Building the Kantorovich potential of three electrons on 7 sites of a simple cubic lattice

A finite lattice model has three electrons, at most one per site. The sites are A (1,0,0), B (1,1,0), C (0,0,1), D (1,0,1), E (1,1,1), F (1,2,1), G (1,0,2). The Coulomb pair energy 60/r is rounded to w = 60, 42, 35, 30, 27 at squared distances r² = 1, 2, 3, 4, 5. The mean occupations are ρ = A 0.3, B 0.2, C 0.9, D 0.9, E 0.3, F 0.1, G 0.3. A plan is a mixture of configurations (lists of occupied sites) with these means, and V is the least mean repulsion of any plan. No quantum state with these occupations has less.

The pair energies are
   B  C  D  E  F  G
A 60 42 60 42 27 30
B    35 42 60 42 27
C       60 42 27 42
D          60 30 60
E             60 42
F                27

Given any potential u on the sites, call a configuration's repulsion minus its sum of u its net energy. If c is the lowest of the 35 net energies, averaging gives V ≥ c + Σ u_i ρ_i. Start from the Hartree potential Σ_{j≠i} w_ij ρ_j, rounded: u = A 128, B 118, C 102, D 119, E 135, F 94, G 122. The lowest is AEG, with c = 114 − 128 − 135 − 122 = −271, so V ≥ −271 + 347.4 = 76.4.

If every lowest configuration has at most k electrons in a set S, but ρ(S) > k, raising u on S by δ gains δ(ρ(S) − k), until a fuller configuration ties. Each step scans many sets for an S with a large gain. It lists the configurations that are lowest, then one that ties with them soonest and its present net energy.
1. S = CD has ρ = 1.8 but gets none from AEG. ACE has 1 there, at 126 − 128 − 102 − 135 = −239, so δ = 32. Now u = (128, 118, 134, 151, 135, 94, 122), c = −271, V ≥ 134.
2. S = D has ρ = 0.9 but gets none from ACE, AEG. BCD has 1 there, at 137 − 118 − 134 − 151 = −266, so δ = 5. Now u = (128, 118, 134, 156, 135, 94, 122), c = −271, V ≥ 138.5.
3. S = CDEG has ρ = 2.4 but gets 2 from ACE, AEG, BCD. CEG has 3 there, at 126 − 134 − 135 − 122 = −265, so δ = 6. Now u = (128, 118, 140, 162, 141, 94, 128), c = −283, V ≥ 140.9.
4. S = AD has ρ = 1.2 but gets at most 1 from ACE, AEG, BCD, CEG. ADE has 2 there, at 162 − 128 − 162 − 141 = −269, so δ = 14. Now u = (142, 118, 140, 176, 141, 94, 128), c = −297, V ≥ 143.7.
5. S = CDG has ρ = 2.1 but gets at most 2 from ACE, ADE, AEG, BCD. CDG has 3 there, at 162 − 140 − 176 − 128 = −282, so δ = 15. Now u = (142, 118, 155, 191, 141, 94, 143), c = −327, V ≥ 145.2.
6. S = EF has ρ = 0.4 but gets none from BCD, CDG. CDE has 1 there, at 162 − 155 − 191 − 141 = −325, so δ = 2. Now u = (142, 118, 155, 191, 143, 96, 143), c = −327, V ≥ 146.
7. S = AF has ρ = 0.4 but gets none from BCD, CDE, CDG. ACD has 1 there, at 162 − 142 − 155 − 191 = −326, so δ = 1. Now u = (143, 118, 155, 191, 143, 97, 143), c = −327, V ≥ 146.4.
8. S = F has ρ = 0.1 but gets none from ACD, ACG, ADG, BCD, CDE, CDG. CDF has 1 there, at 117 − 155 − 191 − 97 = −326, so δ = 1. Now u = (143, 118, 155, 191, 143, 98, 143), c = −327, V ≥ 146.5.

The lowest configurations can now be mixed into ρ, and such a plan attains the bound:
probability | configuration | repulsion | sum of u
0.3 | CDE | 60 + 42 + 60 = 162 | 489
0.2 | BCD | 35 + 42 + 60 = 137 | 464
0.1 | ACD | 42 + 60 + 60 = 162 | 489
0.1 | ACG | 42 + 30 + 42 = 114 | 441
0.1 | ADG | 60 + 30 + 60 = 150 | 477
0.1 | CDF | 60 + 27 + 30 = 117 | 444
0.1 | CDG | 60 + 42 + 60 = 162 | 489
Hence V = 0.3·162 + 0.2·137 + 0.1·162 + 0.1·114 + 0.1·150 + 0.1·117 + 0.1·162 = 146.5, which is 27.05 below the mean field, Σ_{i<j} w_ij ρ_i ρ_j = 173.55. Relative to that 27.05, the gap was 259% initially, 30% after step 2, 10% after step 4, 1.8% after step 6 and 0.37% after step 7.

Other starting points would have given:
trial potential | u, rounded | lowest | V ≥ | gap
zero | 0, 0, 0, 0, 0, 0, 0 | AFG | 84 | 231%
the Fermi–Amaldi potential, 2/3 of Σ_{j≠i} w_ij ρ_j | 85, 78, 68, 80, 90, 63, 81 | AFG | 86.9 | 220%
the potential of ρ less the one unit of charge nearest the site (its own first) | 86, 73, 96, 113, 93, 56, 80 | ACE | 137 | 35%